Sums of squares for the gap of a 5-state chain with a matrix-product ground state

On an infinite chain with the states |0⟩, |1⟩, |2⟩, |3⟩, |4⟩, Ω has amplitudes ⋯A(s₁)A(s₂)⋯, where
A(0) = [[0,0,1], [0,0,0], [0,0,0]]
A(1) = [[1,0,0], [0,1,0], [0,0,1]]
A(2) = [[0,0,0], [0,0,0], [1,0,0]]
A(3) = [[0,0,0], [0,0,0], [0,1,0]]
A(4) = [[0,2,0], [0,0,1], [0,0,0]]
In H = Σhᵢ, each h = P₁ + P₂ + P₃ + P₄ + 2P₅ + P₆ acts on 2 adjacent sites. The P's project on the spans of these orthogonal vectors (squared norms in brackets):
P₁: φ₁ = |00⟩ (1); φ₂ = |04⟩ (1); φ₃ = |22⟩ (1); φ₄ = |23⟩ (1); φ₅ = |30⟩ (1); φ₆ = |32⟩ (1); φ₇ = |33⟩ (1); φ₈ = |40⟩ (1)
P₂: φ₉ = |01⟩ − |10⟩ (2); φ₁₀ = |01⟩ + |10⟩ − |44⟩ (3)
P₃: φ₁₁ = |20⟩ − |34⟩ (2); φ₁₂ = 2|02⟩ − 2|11⟩ + |20⟩ + |34⟩ + 2|43⟩ (14)
P₄: φ₁₃ = |12⟩ − |21⟩ (2)
P₅: φ₁₄ = |13⟩ − |31⟩ (2); φ₁₅ = |13⟩ − |24⟩ + |31⟩ (3)
P₆: φ₁₆ = |14⟩ − |41⟩ (2)
Bound the bulk gap Δ.

All bounds are rounded outwards (lower ones down, upper ones up). The percentage after “at least” comes from the printed bounds, and is rounded down.

The entries of A(s₁)A(s₂) give the 2-site states that occur in Ω:
(1,1): |02⟩ + |11⟩
(1,2): |03⟩ + 2|14⟩ + 2|41⟩
(1,3): |01⟩ + |10⟩ + 2|44⟩
(2,1): |42⟩
(2,2): |11⟩ + |43⟩
(2,3): |14⟩ + |41⟩
(3,1): |12⟩ + |21⟩
(3,2): |13⟩ + 2|24⟩ + |31⟩
(3,3): |11⟩ + |20⟩ + |34⟩
They span 9 of 25 dimensions. Products of length 2 span all 3×3 matrices and 3 sites have exactly 9 zero-energy states. So on any longer stretch those differ only by their end indices, and Ω is the infinite chain's only one.

The transfer map E(X) = ΣA(s)XA(s)ᵀ is [[1,4,1], [0,1,1], [1,1,1]] on X₁₁,X₂₂,X₃₃, [[1,2], [0,1]] on X₁₂,X₂₃ (likewise transposed) and 1 on X₁₃ (likewise transposed). From (x − 1)⁶(x − 3)(x² + 1) = 0 its top eigenvalue is λ = 3, with left eigenvector L = diag(1, 3, 2) and right R = diag(3, 1, 2). The next in modulus is 1, so the correlation length is 0.910.

Upper bound. Superpose, with phases zˣ = e^(ikx), the states in which site x has B in place of A, where B(0) = 0, B(1) = 3e₁₂ + e₂₃, B(2) = 4e₃₂, B(3) = 2e₃₃, B(4) = 3e₁₃ in matrix units eᵢⱼ. A term of H feels only the copies with B under it, and each φ with N ≠ 0 contributes:
φ | N = ⟨φ|BA + zAB⟩ | weight × tr(N†LNR)/‖φ‖²
φ₆ | 2e₃₁ | 24
φ₇ | 2e₃₂ | 8
φ₁₂ | 2ze₁₂ + (−2+2z)e₂₃ | 26/7 − (24/7) cos k
φ₁₃ | e₂₁ + (−4+z)e₃₂ | 43/2 − 8 cos k
φ₁₄ | e₂₂ + (−2+z)e₃₃ | 23 − 16 cos k
φ₁₅ | e₂₂ − 2e₃₃ | 38/3
φ₁₆ | ze₁₃ | 1
The sum 3943/42 − (192/7) cos k, over λ²tr(LR) = 90, is the energy per site: 2791/3780 at k = 0. Copies 0,1,2,3 sites apart overlap by 27/10, 25/18, 169/270, 71/270, and the Fourier sum of all overlaps is the squared norm per site, 38/5. So Δ ≤ 0.0972. The single mode Σₓe^(ikx)(Oₓ − ⟨O⟩)Ω with O = |4⟩⟨1| and k = 0 gives 62/189. Optimizing B on 1, 2, 3 sites (36, 180, 900 parameters, 8 s) gives Δ ≤ 0.0931, 0.0725, 0.0696 at k = 0.

Lower bounds. Let εₘ be the least nonzero level of m consecutive terms with open ends. Terms more than 1 apart commute, so their products are ≥ 0, and ‖h‖ ≤ 2. Squaring the block and adding its translates, as Knabe did, then gives Δ ≥ (mεₘ − 2)/(m − 1), which no length below makes positive. More flexibly, a semidefinite program makes Σᵢⱼhᵢhⱼ/(m − |i − j|) − γΣhᵢ/m + Y⊗1 − 1⊗Y ≥ 0 on the block, where Y acts on the excited states of m − 1 terms, within each class of strings that they connect. Over all translates Y cancels and only distant products are missing, so H² ≥ γH and Δ ≥ γ.
m | largest matrix | εₘ ≥ | unknowns in Y | γ | seconds
2 | 17 | 0.1607 | 19 | fails (≈ −0.57) | 0.07
3 | 80 | 0.0872 | 556 | fails (≈ −0.0041) | 1
4 | 369 | 0.0751 | – | not run | 0.7

So Δ ≤ 0.0696, and none of these lower bounds is positive. The level ε₄ exceeds Δ by at least 7.9%. A ring of 6 sites has gap 0.0652 (uncertified).